Delsarte–Yudin bounds for 39 particles on a circle with the flat-topped repulsion exp(−(r/0.6)³)

N = 39 classical particles lie on the unit circle in ℝ², and r is the chord between two. The energy E sums exp(−(r/0.6)³) over all 741 pairs, and E₀ is its minimum. Particles may coincide.

Bounds are rounded outwards (lower ones down, upper ones up). Gaps and the slack on the trial come from the printed bounds, and shares of the slack are rounded so that they add up.

Write exp(−(r/0.6)³) as f(t), with t = x·y = 1 − r²/2. For a pair at the angle θ put P_k(t) = cos kθ. By the addition theorem, each structure factor S_k = 1 + (2/39) Σ_pairs P_k(t) is a sum of squares. For h = Σ c_k P_k,
E = 760.5 c₀ − 19.5 h(1) + Σ_pairs (f − h) + 19.5 Σ_(k≥1) c_k S_k,
so E₀ ≥ 760.5 c₀ − 19.5 h(1) if h ≤ f and c₁, c₂, … ≥ 0. Numerically f = 0.174 + 0.323 P₁ + 0.259 P₂ + 0.176 P₃ + 0.0947 P₄ + 0.0334 P₅ − 0.00253 P₆ − 0.0165 P₇ − 0.0169 P₈ + … The negative P₆ term rules out h = f.

Linear programs find h, and interval arithmetic proves h ≤ f. The dual optimum (uncertified) gives a particle w partners at each contact point t, and its first negative S_k shows the least degree worth trying next. Up to degree 1 nothing beats h = 0 noticeably.
degree | t (w) with w ≥ 0.01 | f(t) | lower bound | next S_k ≤ −0.002 (k ≤ 39) | seconds
2 | −1 (12.9), 0.473 (25.1) | <10⁻¹², 0.007 | 3.2 | S₃ = −37 | 0.07
3 | −0.711 (19.3), 0.683 (18.7) | <10⁻¹², 0.097 | 35.3 | S₄ = −37 | 0.09
4 | −1 (7.7), −0.328 (15.3), 0.763 (14), 1 (1) | <10⁻¹², 2×10⁻⁹, 0.221, 1 | 79.9 | S₅ = −34 | 0.07
5 | −0.882 (12.2), −0.112 (11.8), 0.713 (10.5), 1 (3.6) | <10⁻¹², 2×10⁻⁷, 0.134, 1 | 96.60 | S₆ = −17 | 0.06
7 | −1 (4.3), −0.757 (9.2), −0.084 (10), 0.67 (10.3), 1 (4.2) | <10⁻¹², <10⁻¹², 4×10⁻⁷, 0.084, 1 | 98.878 | S₉ = −12 | 0.09
9 | −0.972 (5.9), −0.712 (7.9), −0.073 (9.7), 0.671 (10.3), 1 (4.2) | <10⁻¹², <10⁻¹², 5×10⁻⁷, 0.084, 1 | 98.943 | S₁₀ = −11 | 0.09
12 | −1 (3.2), …, −0.124 (7.9), 0.124 (2.2), 0.677 (10.1), 1 (4.2) | <10⁻¹², …, 2×10⁻⁷, 2×10⁻⁵, 0.09, 1 | 99.168 | S₁₃ = −9.6 | 0.06
39 | −0.978 (4.6), …, −0.105 (8.8), 0.309 (0.9), 0.669 (10.1), 1 (4.3) | <10⁻¹², …, 2×10⁻⁷, 0.001, 0.083, 1 | 99.265 | – | 0.2

The best of 300 descents puts the particles on 8 sites, to within r = 0.02: 7 sites holding 5 and 1 site holding 4. Pairs of sites lie at t = −1 (×1), −0.999 (×3), −0.730 (×4), −0.699 (×2), −0.667 (×2), −0.022 (×5), 0.022 (×2), 0.066 (×1), 0.699 (×6), 0.730 (×2). Its S_k start 0.0058, 0.0078, 0.012, 0.023, 0.048, 0.13, 0.60, 38. Its verified energy gives 99.265 ≤ E₀ ≤ 99.686. Random positions average 128.64, so the correlation energy (the amount that the upper bound saves) is 28.95. Relative to the correlation energy, the gap is 333% at degree 2, 222% at 3, 68% at 4, 11% at 5, 2.8% at 7, 2.6% at 9, 1.8% at 12 and 1.5% at 39.

A short certificate is exactly
h = 0.15557 + 0.2936 P₁ + 0.2413 P₂ + 0.1676 P₃ + 0.094 P₄ + 0.0388 P₅ + 0.009 P₆,
with h ≤ f proved on 26 subintervals. It has h(1) = 0.99987 against f(1) = 1, so E₀ ≥ 98.813. Its slack on the trial is 0.873. From unrounded values, the S_k supply 24.2% of that, including S₁ (3.8%), S₂ (4.2%), S₃ (4.7%), S₄ (4.8%), S₅ (4.2%) and S₆ (2.5%). The table shares out the rest, assigning the trial's pairs to the nearest local minimum of f − h.
t | P₁, P₂, P₃, P₄, P₅, P₆ | f | h | pairs | share of slack
−1 | −1, 1, −1, 1, −1, 1 | <10⁻¹² | −0.00013 | 95 | 1.6%
−0.753 | −0.753, 0.134, 0.551, −0.964, 0.901, −0.392 | <10⁻¹² | −3×10⁻⁶ | 190 | 2.5%
−0.084 | −0.084, −0.986, 0.25, 0.944, −0.408, −0.875 | 4×10⁻⁷ | −0.00013 | 190 | 18.0%
0.67 | 0.67, −0.102, −0.807, −0.979, −0.505, 0.302 | 0.08355 | 0.08346 | 190 | 52.6%
1 | 1, 1, 1, 1, 1, 1 | 1.00000 | 0.99987 | 76 | 1.1%

The same h gives E₀ ≥ 0.077785N² − 0.499935N for every N.
N | lower | trial's sites × occupancy | upper
37 | 87.99 | 5×5 + 3×4 | 89.08
38 | 93.32 | 3×6 + 4×5 | 94.91
39 | 98.813 | 7×5 + 1×4 | 99.686
40 | 104.458 | 8×5 | 105.096
41 | 110.25 | 2×6 + 5×5 + 1×4 | 111.81

Must particles come close? If all pairs have r ≥ r₀, h ≤ f is only needed there, and degree 39 gives E ≥ 99.401 for r₀ = 0.02 and E ≥ 100.103 for r₀ = 0.05. The last exceeds the upper bound, so every ground state has a pair with r < 0.05.